A moment hierarchy for spins 1/2 on a triangulated polyhedron with 20 vertices

All 20 sites have spin s = 1/2. H = Σ J Sᵢ·Sⱼ over 54 bonds:
J = 1 on the path 1–2–…–20, 1–4, 1–5, 1–7, 2–4, 2–7, 2–8, 2–17, 3–16, 3–17, 4–15, 4–16, 5–7, 5–10, 5–15, 6–9, 6–10, 7–9, 8–12, 8–17, 8–19, 9–11, 9–12, 10–14, 10–15, 11–14, 12–14, 12–19, 13–19, 13–20, 14–20, 15–20, 16–18, 16–20, 17–19, 18–20
It has 1,048,576 states and 24 site symmetries. Enclose its ground-state energy E₀.

Bounds are rounded outwards (lower ones down, upper ones up). Gaps and percentages come from the printed bounds.

Luttinger–Tisza. As a matrix, J + diag(μ) ⪰ 0 for μ = 2 on {1,3,6,11,13,18} and 3 on {2,4,5,7,8,9,10,12,14,15,16,17,19,20}. Then H + ½Σ μSᵢ² is a sum of squares, and E₀ ≥ −½Σ μ s(s+1) = −½(6×2×0.75 + 14×3×0.75) ≥ −20.250. With s² instead, unentangled states have ⟨H⟩ ≥ −6.750.

Or split H into solvable pieces and their symmetry images, and add up the minima. S(A) sums the spins on the sites A:
  0.25 S(1,2,4)² ≥ 0.25×(1/2)×(3/2) = 0.1875 [12 images]
  0.25 S(1,2,7)² ≥ 0.25×(1/2)×(3/2) = 0.1875 [12 images]
  0.25 S(2,7,8)² ≥ 0.25×(1/2)×(3/2) = 0.1875 [12 images]
Pairs in several pieces get their full J: 2×0.5 = 1 on 1–2, 2–4, 2–7, 2–8 (and pairs equivalent by symmetry). Subtract the squares' s(s+1) terms, 27×0.75 = 20.25. So E₀ ≥ 12×0.1875 + 12×0.1875 + 12×0.1875 − 20.25 = −13.5. Luttinger–Tisza's optimum would make 0.25 S(1,2,4)² ≈ 0.00, below its minimum.

Singlets on 1–7, 2–8, 3–17, 4–15, 5–6, 9–11, 10–14, 12–19, 13–20, 16–18 give E₀ ≤ −10×0.75 = −7.5.

Matrix-product states of spin 0 keeping 10, 30, 100 and 252 multiplets (5 s) certify E₀ ≤ −10.377, −10.624, −10.656 and −10.656. From below, minimize ⟨H⟩ over moments that obey ⟨O†O⟩ ≥ 0 for O in a growing span of operators, and two commutator conditions that any ground state meets. Quadratics are Sᵢ·Sⱼ, Sᵢ×Sⱼ and the symmetric traceless tensors SᵢᵃSⱼᵇ. Gaps are relative to the best trial energy, −10.656:
  the identity and the 20 spins, which is Luttinger–Tisza with the best μ (17 moments, <0.1 s): E₀ ≥ −20.250, gap 90%
  + quadratics on the 54 bonds (200 moments, 0.2 s): E₀ ≥ −11.656, gap 9.4%
  + quadratics on 138 pairs within distance 2 (670 moments, 2 s): E₀ ≥ −11.354, gap 6.6%
  + quadratics on all 190 pairs (717 moments, 3 s): E₀ ≥ −11.263, gap 5.7%
  + ⟨[H, Sᵢ·Sⱼ×Sₖ]⟩ = 0 (717 moments, 2 s): E₀ ≥ −11.243, gap 5.5%
  + ⟨[O†, [H, O]]⟩ ≥ 0 (717 moments, 12 s): E₀ ≥ −11.132, gap 4.5%
So −0.5566 ≤ E₀/20 ≤ −0.5328. Entanglement gains at least −6.75 + 10.656 = 3.906, and the enclosure's width, 0.476, is 12% of that.

The quadratics gain 8.987 in reaching −11.263. That bound falls to −11.321 (under 1% of the gain lost) without Sᵢ·Sⱼ, falls to −11.321 (under 1% of the gain lost) without Sᵢ×Sⱼ and falls to −11.274 (under 1% of the gain lost) without the tensors.

Uncertified mean ⟨Sᵢ·Sⱼ⟩ in the last relaxation (trial state in brackets), for 105 of the 190 pairs:
  distance 1: −0.255 (−0.267) on 24 pairs like 1–2, −0.135 (−0.097) on 6 pairs like 2–4, −0.132 (−0.088) on 12 pairs like 2–7, −0.217 (−0.219) on 12 pairs like 2–8
  distance 2: 0.172 (0.156) on 6 pairs like 1–3, 0.162 (0.144) on 12 pairs like 1–8, −0.056 (−0.064) on 24 pairs like 1–9
  distance 3: 0.081 (0.076) on 6 pairs like 1–11
  distance 4: 0.099 (0.078) on 3 pairs like 1–13
The pieces' gap of 27% arises as the trial state's unrounded correlations give 0.25 S(1,2,4)² ≈ 0.25 against 0.1875, 0.25 S(1,2,7)² ≈ 0.25 against 0.1875 and 0.25 S(2,7,8)² ≈ 0.30 against 0.1875.

With ⟨H⟩ at most the trial energy, quadratics and commutators certify that in any ground state ⟨Sᵢ·Sⱼ⟩, averaged over the 12 pairs like 2–7, is in [−0.28, −0.011], out of [−0.75, 0.25]. Likewise S(S+1) ≤ 4.4, so the total spin is at most 1.